Two-sided bounds on the π ionization energies of biphenylene

Biphenylene, C₁₂H₈, has the SMILES c1ccc2c(c1)-c1ccccc1-2, whose order numbers its heavy atoms. It is held planar, with these (y, z) in Å and their images under y → −y and z → −z: C1 (0.70, 3.12), C3 (−1.45, 1.92), C4 (−0.71, 0.75). Hydrogens lie on the outer bisectors, with C–H = 1.09 Å. Ĥ is the Coulomb Hamiltonian of 8 of its 12 valence π electrons (72 electrons in all are frozen) in 9 orbitals: π₃² π₄² π₅² π₆² of Hartree–Fock (RHF) in 6-31G, and the lowest 5 of the 6 virtual π combinations closest to the STO-3G space. Its rounded integrals define a finite-basis problem, not the continuum one. Energies are in eV, with totals counted from E(RHF) = −458.842 Eh. The Fock levels are π₃ −10.43, π₄ −9.91, π₅ −8.90, π₆ −7.20, π₇ 4.30, π₈ 5.20, π₉ 7.52, π₁₀ 7.70 and π₁₁ 11.20. Percentages are uncertified weights of vectors in excitations i → a of the RHF determinant (only the largest are listed).

ψ is the lowest of 1368 ¹Ag states (in D₂h). Bound the vertical ionization energies I₁ ≤ I₂ ≤ …, counted within each symmetry, to ²B₂g, ²Au and ²B₁g states of C₁₂H₈⁺ in the same orbitals, with trial spaces of up to n + 1 holes and n particles (1h, 2h1p, …) and sharp floors under higher levels. Bounds are rounded outwards. Widths are taken from the printed bounds; other table entries, intermediate steps and diagnostics use unrounded values.

As exceptions, the intervals for I + ε and comparisons between bounds come from the printed numbers. In the tables, the Ritz value θ₁ is an upper bound, and so is rounded up.

A converged Temple bound fixes ψ's energy at −2.0980. Counted from there, Ritz values θ_j are upper bounds on I_j. Let W be the Gram matrix of their residuals, with W₁₁ = σ₁². Let β_m be level m + 1, rounded down after an untimed diagonalization and proved by a Cholesky factorization, so that I_(m+1) ≥ β_m. If θ_m < β_m, the eigenvalues of the m×m matrix θ_j δ_jk − W_jk/√((β_m − θ_j)(β_m − θ_k)) are lower bounds on I₁ to I_m (Lehmann; Temple for m = 1).

²B₂g has 1512 states, beginning with 91% π₆ hole, 56% π₄ π₆ → π₇, 51% π₄ π₆ → π₇ and 33% π₅ π₆ → π₉, and β₁ = 14.77, β₂ = 14.95 and β₃ = 16.05. The bare π₆ hole has θ = 7.204 + 2.098, and 14% of its variance is from 2h1p terms; its largest part is 11% π₄ π₅ π₆ → π₈ π₁₀. At 5h4p, θ₁ = 7.471, θ₂ = 14.788, W₁₁ = 0.1049, W₂₂ = 0.5218 and |W₁₂| = 0.01072. Temple gives I₁ ≥ 7.471 − 0.1049/(14.77 − 7.471) ≈ 7.45. For m = 2 the diagonal is 7.471 − 0.1049/7.479 = 7.46 and 14.788 − 0.5218/0.162 = 11.57, and the coupling 0.01072/√(7.479×0.162) = 0.00974, so I₁ ≥ 7.45 and I₂ ≥ 11.56.
space | size | ms | θ₁ | σ₁ | I₁ ≥ (m = 1) | I₁ ≥ (m = 2) | I₁ ≥ (m = 3) | I₂ without β₁
1h | 1 | 2 | 9.31 | 6.10 | 2.49 | – | – | –
2h1p | 21 | 4 | 8.89 | 5.48 | 3.78 | – | – | ≤ 16.27
3h2p | 156 | 4 | 7.58 | 2.01 | 7.01 | – | −57.19 | [−14.52, 15.53]
4h3p | 546 | 19 | 7.53 | 1.49 | 7.21 | −3.18 | 7.26 | [12.73, 14.84]
5h4p | 1071 | 140 | 7.471 | 0.324 | 7.456 | 7.456 | 7.458 | [14.23, 14.79]
6h5p | 1407 | 310 | 7.4696 | 0.184 | 7.4649 | 7.4650 | 7.4656 | [14.763, 14.776]
At 3h2p, m = 3 is 110 times looser than Temple.

²Au has 1512 states, beginning with 89% π₅ hole, 44% π₆² → π₉, 44% π₄ π₆ → π₈ and 46% π₃ π₆ → π₇, and β₁ = 14.34, β₂ = 15.80 and β₃ = 16.13. The bare π₅ hole has θ = 8.899 + 2.098, and 13% of its variance is from 2h1p terms; its largest part is 11% π₃ π₅ π₆ → π₇ π₉. At 2h1p, Temple gives I₁ ≥ 10.511 − 5.620²/(14.34 − 10.511) ≈ 2.26.
space | size | ms | θ₁ | σ₁ | I₁ ≥ (m = 1) | I₁ ≥ (m = 2) | I₁ ≥ (m = 3)
1h | 1 | 2 | 11.00 | 6.20 | −0.50 | – | –
2h1p | 21 | 4 | 10.52 | 5.62 | 2.26 | – | –
3h2p | 156 | 4 | 9.14 | 2.13 | 8.25 | −16.07 | –
4h3p | 546 | 21 | 9.07 | 1.57 | 8.59 | 8.69 | 5.78
5h4p | 1071 | 140 | 9.005 | 0.351 | 8.981 | 8.986 | 8.987
6h5p | 1407 | 290 | 9.0031 | 0.202 | 8.9954 | 8.9971 | 8.9973
At 5h4p, m = 3 is 1.3 times as tight as Temple. At 3h2p, m = 2 is 28 times looser than Temple.

²B₁g has 1512 states, beginning with 87% π₄ hole, 78% π₆² → π₇, 39% π₅² → π₇ and 55% π₅ π₆ → π₈, and β₁ = 11.90, β₂ = 15.20 and β₃ = 15.41. The bare π₄ hole has θ = 9.909 + 2.098, and 12% of its variance is from 2h1p terms; its largest part is 11% π₃ π₄ π₆ → π₇ π₉. At 3h2p, Temple gives I₁ ≥ 10.107 − 2.156²/(11.90 − 10.107) ≈ 7.51.
space | size | ms | θ₁ | σ₁ | I₁ ≥ (m = 1) | I₁ ≥ (m = 2) | I₁ ≥ (m = 3)
1h | 1 | 2 | 12.01 | 6.16 | – | – | –
2h1p | 21 | 3 | 11.50 | 5.57 | −64.58 | −2.36 | –
3h2p | 156 | 4 | 10.11 | 2.16 | 7.51 | 4.36 | –
4h3p | 546 | 19 | 10.04 | 1.58 | 8.68 | 9.54 | −0.82
5h4p | 1071 | 130 | 9.971 | 0.358 | 9.904 | 9.945 | 9.946
6h5p | 1407 | 290 | 9.9691 | 0.209 | 9.9463 | 9.9606 | 9.9609
At 6h5p, m = 3 is 2.8 times as tight as Temple. At 4h3p, m = 3 is 8.0 times looser than Temple.

The best bounds, including those from β, compare with Koopmans' theorem (ε is the Fock level, as rounded) as follows, for the distinct tabulated levels enclosed to within 2 eV:
state | largest part | I | width/I | Koopmans' −ε | I + ε
1 ²B₂g | 91% π₆ hole | [7.4656, 7.4696] | 0.054% | 7.20 | [0.2656, 0.2696]
1 ²Au | 89% π₅ hole | [8.9973, 9.0031] | 0.064% | 8.90 | [0.0973, 0.1031]
1 ²B₁g | 87% π₄ hole | [9.9609, 9.9691] | 0.082% | 9.91 | [0.0509, 0.0591]
2 ²B₂g | 56% π₄ π₆ → π₇ | [14.77, 14.776] | 0.041% | – | –